Band minimum with Rashba spin–orbit coupling, in an oblique lattice with plane group p2

A spin-½ particle in the infinite plane has H = p² + 0.3 p₁σy − 0.3 p₂σx + V, where p₁ and p₂ are the components of −i∇ along ∇x and across it (on the side of ∇y), and

V = 0.3 C₁ − 0.2 C₂
C₁ = cos y
C₂ = cos(x − y)

The coordinates are the phases bᵢ·r of the cell's reciprocal basis, so ∇² = ∂x² + 0.5∂x∂y + 1.5∂y², with energies in units of ħ²b₁²/2m. Reciprocal vectors G = (h, j) have integer entries, and |G|² = h² + 0.5hj + 1.5j². Bound its least energy E₁ over all Bloch vectors. Γ is the point k = 0.

Bounds are rounded outwards (lower ones down, upper ones up), and squared distances are rounded up. Percentages come from the printed numbers.

Term by term, V ≥ v = −(0.3×1 + 0.2×1) = −0.5. First bound E₀, the least energy of p² + V, whose eigenfunction is positive and so fully symmetric.

function | t = p² | mean square
f₁ = 1 | 0 | 1
f₂ = cos x | 1 | 1/2
f₃ = cos y | 1.5 | 1/2
f₄ = cos(x − y) | 2 | 1/2
f₅ = cos(x − 2y) | 6 | 1/2
f₆ = cos 2y | 6 | 1/2

C₁f₁ = f₃
C₂f₁ = f₄
Vf₁ = 0.3 f₃ − 0.2 f₄
C₁f₃ = (1/2) f₁ + (1/2) f₆
C₂f₃ = (1/2) f₂ + (1/2) f₅
Vf₃ = 0.15 f₁ − 0.1 f₂ − 0.1 f₅ + 0.15 f₆

Orthogonal to f₁ and f₃, p² + V ≥ t + v ≥ 1 − 0.5 = 0.5. So E = −0.043 is a lower bound if the Schur complement of p² + V − E on f₁ and f₃ is nonnegative. Each other function lowers that by at most the product of its couplings over t + v − E, which leaves [[a, b], [b, c]], with
a = 0.043 − 0.02/1.543 ≥ 0.03
c = 0.7715 − 0.005/0.543 − 0.01625/5.543 ≥ 0.7593
b = 0.15
As a > 0 and ac ≥ b², E₀ ≥ −0.043. From above, f₁ + u f₃ has energy (0.3 u + 0.75 u²)/(1 + 0.5 u²), and u = −0.2 gives E₀ ≤ −0.029. More functions give −0.03979 ≤ E₀ ≤ −0.03978.

Without V the least energy is min [p² − 0.3 |p|] = −0.0225, so E₁ ≥ −0.5225. Multiplying the minimizing spinor plane wave by that eigenfunction gives E₁ ≤ E₀ − 0.0225 ≤ −0.0622. Completing squares, H = (p₁ + 0.15σy)² + (p₂ − 0.15σx)² − 0.045 + V. A gauge field, even a matrix one, can't bring the kinetic energy below that of the spinor's modulus, so this diamagnetic inequality gives E₁ ≥ E₀ − 0.045 ≥ −0.0848. Or give a share s of p² to the spin terms and the rest to V, and add the two parts' least energies. These rows include the best of s = 0.1, 0.2, …, 0.9:

s | spin part ≥ | lattice part ≥ | E₁ ≥
0.2 | −0.1125 | −0.0496 | −0.1621
0.4 | −0.0563 | −0.0657 | −0.1220
0.6 | −0.0375 | −0.0963 | −0.1338

V's symmetries, with the spin turned to match, and time reversal leave 1/2 of the zone, a polygon with corners (3/23, −12/23), (−3/23, 12/23), (14/23, −10/23), (9/23, 10/23) and (9/23, −13/23). Keep 78 spinor waves, and use H ≥ p² − 0.3 |p| − 0.5 on the rest, with |p| ≥ |G| − max |k|, in a Schur complement at energy 0.6, to get a lower matrix. Cut the domain into cells, and let μ be the lower matrix's least eigenvalue at k, which is at most the lowest band there. For any point c, μ − |k − c|² is concave in k, so its least value at the corners bounds the whole cell. With rounded entries, eight triangles give E₁ ≥ −0.0947:

corners | μ there | c | squared distance to c | least difference
(0, 0), (−3/23, 12/23), (9/23, 10/23) | −0.0422, 0.1064, 0.1739 | (0.06, 0.16) | 0.0468, 0.1982, 0.2686 | −0.0947
(3/46, −6/23), (0, 0), (6/23, −1/23) | −0.0388, −0.0422, −0.0533 | (0.15, −0.13) | 0.0385, 0.0381, 0.0284 | −0.0817
(3/23, −12/23), (3/46, −6/23), (6/23, −1/23) | 0.1064, −0.0388, −0.0533 | (0.22, −0.19) | 0.1880, 0.0370, 0.0369 | −0.0902
(3/23, −12/23), (14/23, −10/23), (6/23, −1/23) | 0.1064, 0.1739, −0.0533 | (0.22, −0.19) | 0.1880, 0.1934, 0.0369 | −0.0902
(3/23, −12/23), (14/23, −10/23), (9/23, −13/23) | 0.1064, 0.1739, 0.1739 | (0.31, −0.49) | 0.0367, 0.1021, 0.0121 | 0.0697
(6/23, −1/23), (0, 0), (9/23, 10/23) | −0.0533, −0.0422, 0.1739 | (0.15, 0.1) | 0.0353, 0.0450, 0.2668 | −0.0929
(6/23, −1/23), (1/2, 0), (9/23, 10/23) | −0.0533, 0.0559, 0.1739 | (0.29, 0.06) | 0.0185, 0.0432, 0.2400 | −0.0718
(6/23, −1/23), (14/23, −10/23), (1/2, 0) | −0.0533, 0.1739, 0.0559 | (0.29, −0.08) | 0.0024, 0.2339, 0.0621 | −0.0600

Ritz's value at about (0.152, −0.009), found by the bisection below, gives E₁ ≤ −0.064254. The slack is the distance to the best upper bound, as a share of E₀ − E₁ ≈ 0.0245. Now bisect the worst cell repeatedly, each half keeping its parent's bound if that is better. Here the corner values and distances aren't rounded.

method | E₁ ≥ | slack | time
diamagnetic | −0.0848 | 84% | –
sharing, s = 0.4 | −0.1220 | 236% | –
three triangles | −0.2889 | 917% | 17 ms
eight triangles | −0.0905 | 107% | 69 ms
30 triangles | −0.0677 | 14% | 0.3 s
120 triangles | −0.064275 | 0.086% | 1.2 s
500 triangles | −0.064255 | 0.0041% | 5.1 s

So −0.064255 ≤ E₁ ≤ −0.064254. At Γ the band is at least −0.0422, so the minimum isn't there. The spin terms gain between 1.08 and 1.09 times what they do without V. At other couplings:

spin–orbit terms times | E₀ − E₁ | without V | a near-best k
0.5 | [0.0061, 0.0062] | 0.0056 | (0.08, −0.005)
1 | [0.0244, 0.0245] | 0.0225 | (0.15, −0.01)
1.5 | [0.0550, 0.0552] | 0.0506 | (0.23, −0.01)